Casimir bounds for a Heisenberg magnet in a field on an infinite stub chain

Site i has spin sᵢ and spin vector Sᵢ (ħ = 1). H is the sum of h over all shifts of the site numbers by multiples of 3. Enclose the ground-state energy per cell, e₀, for
  (a) h = S₁·S₂ + S₁·S₃ + S₃·S₄ − 3(S₁ᶻ + S₂ᶻ + S₃ᶻ), with spin 1/2 on sites 1 and 2; 5/2 on site 3
  (b) h = S₁·S₂ + 4S₁·S₃ + 3S₃·S₄ − 14(S₁ᶻ + S₂ᶻ + S₃ᶻ), with all spins 3/2

Bounds are rounded outwards (lower ones down, upper ones up). Percentages come from the rounded numbers as printed.

(a) Giving each term its own lowest eigenvalue, e₀ ≥ −59/4. Larger blocks can do better, and the addition of angular momenta solves some of them. Translates of a term count as the same term.

If the spins of two groups of sites add up to p ≥ q, the scalar product of their spin vectors is at least −q(p + 1). Two groups of sites whose spins add up to p and q have, at total spin S, a scalar product of at least [S(S+1) − p(p+1) − q(q+1)]/2. When a block's field μ equals one of its allowed values of S, S(S+1)/2 − μS is least there. Allowing single bonds to take shares of the field, write h as the sum of the left sides in
  3(−S₂ᶻ) ≥ −3/2
  S₄·S₃ ≥ −(1/2)·(7/2) = −7/4
  S₁·S₂ ≥ −(1/2)·(3/2) = −3/4
  S₁·S₃ − 3(S₁ + S₃)ᶻ ≥ (12 − 3/4 − 35/4)/2 − 9 = −31/4
The shared terms add up: −1·3 = −3 for S₁ᶻ, S₃ᶻ. So e₀ ≥ −47/4 = −11.75.

Allowing stars (a site with some of its neighbours), write h as the sum of the left sides in
  (30/29)(−S₂ᶻ) ≥ −15/29
  (6/29)[S₄·(S₃ + S₅) − (7/2)(S₃ + S₄ + S₅)ᶻ] ≥ (6/29)[(63/4 − 3/4 − 12)/2 − 49/4] = −129/58
  (6/29)[S₁·(S₂ + S₃) − (7/2)(S₁ + S₂ + S₃)ᶻ] ≥ −129/58
  (1/2)S₄·(S₃ + S₅ + S₆) ≥ −(1/2)·(1/2)·(13/2) = −13/8
  (5/58)[S₄·(S₃ + S₅ + S₆) − 6(S₃ + S₄ + S₅ + S₆)ᶻ] ≥ (5/58)[(42 − 3/4 − 143/4)/2 − 36] = −665/232
  (6/29)[S₃·(S₁ + S₄) − (5/2)(S₁ + S₃ + S₄)ᶻ] ≥ (6/29)[(35/4 − 35/4 − 2)/2 − 25/4] = −3/2
Here −30/29 − (6/29)·(7/2) − (6/29)·(7/2) − (5/58)·6 = −3 for S₂ᶻ; 6/29 + 1/2 + 5/58 + 6/29 = 1 for S₃·S₄, S₁·S₃; 6/29 + 6/29 + 1/2 + 5/58 = 1 for S₁·S₂; −(6/29)·(7/2) − (6/29)·(7/2) − (5/58)·6 − (6/29)·5 = −3 for S₁ᶻ; −(6/29)·(7/2) − (6/29)·(7/2) − (5/58)·12 − (6/29)·(5/2) = −3 for S₃ᶻ. So e₀ ≥ −1271/116 ≥ −10.9569.

For an upper bound, take the state, repeated every six sites, with
  S₃ + S₆ (spin 5) and S₄ coupled to spin 9/2 up, with scalar product −3 and ⟨S₃ᶻ⟩ = ⟨S₆ᶻ⟩ = 27/11, ⟨S₄ᶻ⟩ = −9/22
  S₁ᶻ = −1/2, S₂ᶻ = S₅ᶻ = 1/2
In a group of sites at its largest spin p, Sᵢ acts as sᵢ/p times the group's spin, and an inner bond gives sᵢsⱼ. The moments follow from a rule: if spins p and q are coupled to total spin S with Sᶻ = S, the first has the mean z component [S(S+1) + p(p+1) − q(q+1)]/(2S + 2). A bond between separate factors of the state gives ⟨Sᵢᶻ⟩⟨Sⱼᶻ⟩. Two cells give e₀ ≤ [(−1/2)·(1/2) + (−1/2)·(27/11) − 3/2 + (−9/22)·(1/2) − 3/2 + (27/11)·(−1/2) − 3·5]/2 = −115/11 ≤ −10.4545.

Hence −10.9569 ≤ e₀ ≤ −10.4545, a gap of 4.8% of the trial energy's depth below the spectrum's mean (at 0). A ring of 6 sites gives −10.747 (uncertified).

(b) Term by term, e₀ ≥ −93.

Allowing single bonds to take shares of the field, write h as the sum of the left sides in
  12(−S₂ᶻ) ≥ −18
  2(−S₃ᶻ) ≥ −3
  2[S₄·S₃ − (S₃ + S₄)ᶻ] ≥ 2[(2 − 2·(15/4))/2 − 1] = −15/2
  S₄·S₃ − 2(S₃ + S₄)ᶻ ≥ (6 − 2·(15/4))/2 − 4 = −19/4
  S₁·S₂ − 2(S₁ + S₂)ᶻ ≥ −19/4
  4[S₁·S₃ − 2(S₁ + S₃)ᶻ] ≥ 4[(6 − 2·(15/4))/2 − 4] = −19
Here −12 − 1·2 = −14 for S₂ᶻ; −2 − 2 − 1·2 − 4·2 = −14 for S₃ᶻ; 2 + 1 = 3 for S₃·S₄; −2 − 1·2 − 1·2 − 4·2 = −14 for S₁ᶻ. So e₀ ≥ −57.

Allowing stars, write h as the sum of the left sides in
  (21/2)(−S₂ᶻ) ≥ −63/4
  (3/2)[S₄·S₃ − (S₃ + S₄)ᶻ] ≥ (3/2)[(2 − 2·(15/4))/2 − 1] = −45/8
  (1/2)[S₄·S₃ − 2(S₃ + S₄)ᶻ] ≥ (1/2)[(6 − 2·(15/4))/2 − 4] = −19/8
  4[S₁·S₃ − 2(S₁ + S₃)ᶻ] ≥ −19
  S₄·(S₃ + S₅) − (7/2)(S₃ + S₄ + S₅)ᶻ ≥ (63/4 − 15/4 − 12)/2 − 49/4 = −49/4
Here −21/2 − 1·(7/2) = −14 for S₂ᶻ; 3/2 + 1/2 + 1 = 3 for S₃·S₄; −3/2 − (1/2)·2 − 4·2 − 1·(7/2) = −14 for S₁ᶻ, S₃ᶻ. So e₀ ≥ −55.

For an upper bound, take coherent spins in a plane that contains the field, with sites 1 to 3 at 60°, 0°, 300° from the field in every cell. Each bond gives its coupling times sᵢsⱼ times a cosine, and each site its field term with sᵢ times a cosine. Leaving out any zeros, ⟨h⟩ = (9/4)·(1/2) + 9·(−1/2) + (27/4)·(−1/2) − 21·(1/2) − 21 − 21·(1/2) = −195/4 = −48.75.

Hence −55 ≤ e₀ ≤ −48.75, a gap of 13% of the trial energy's depth below the spectrum's mean (at 0). A ring of 6 sites gives −51.593.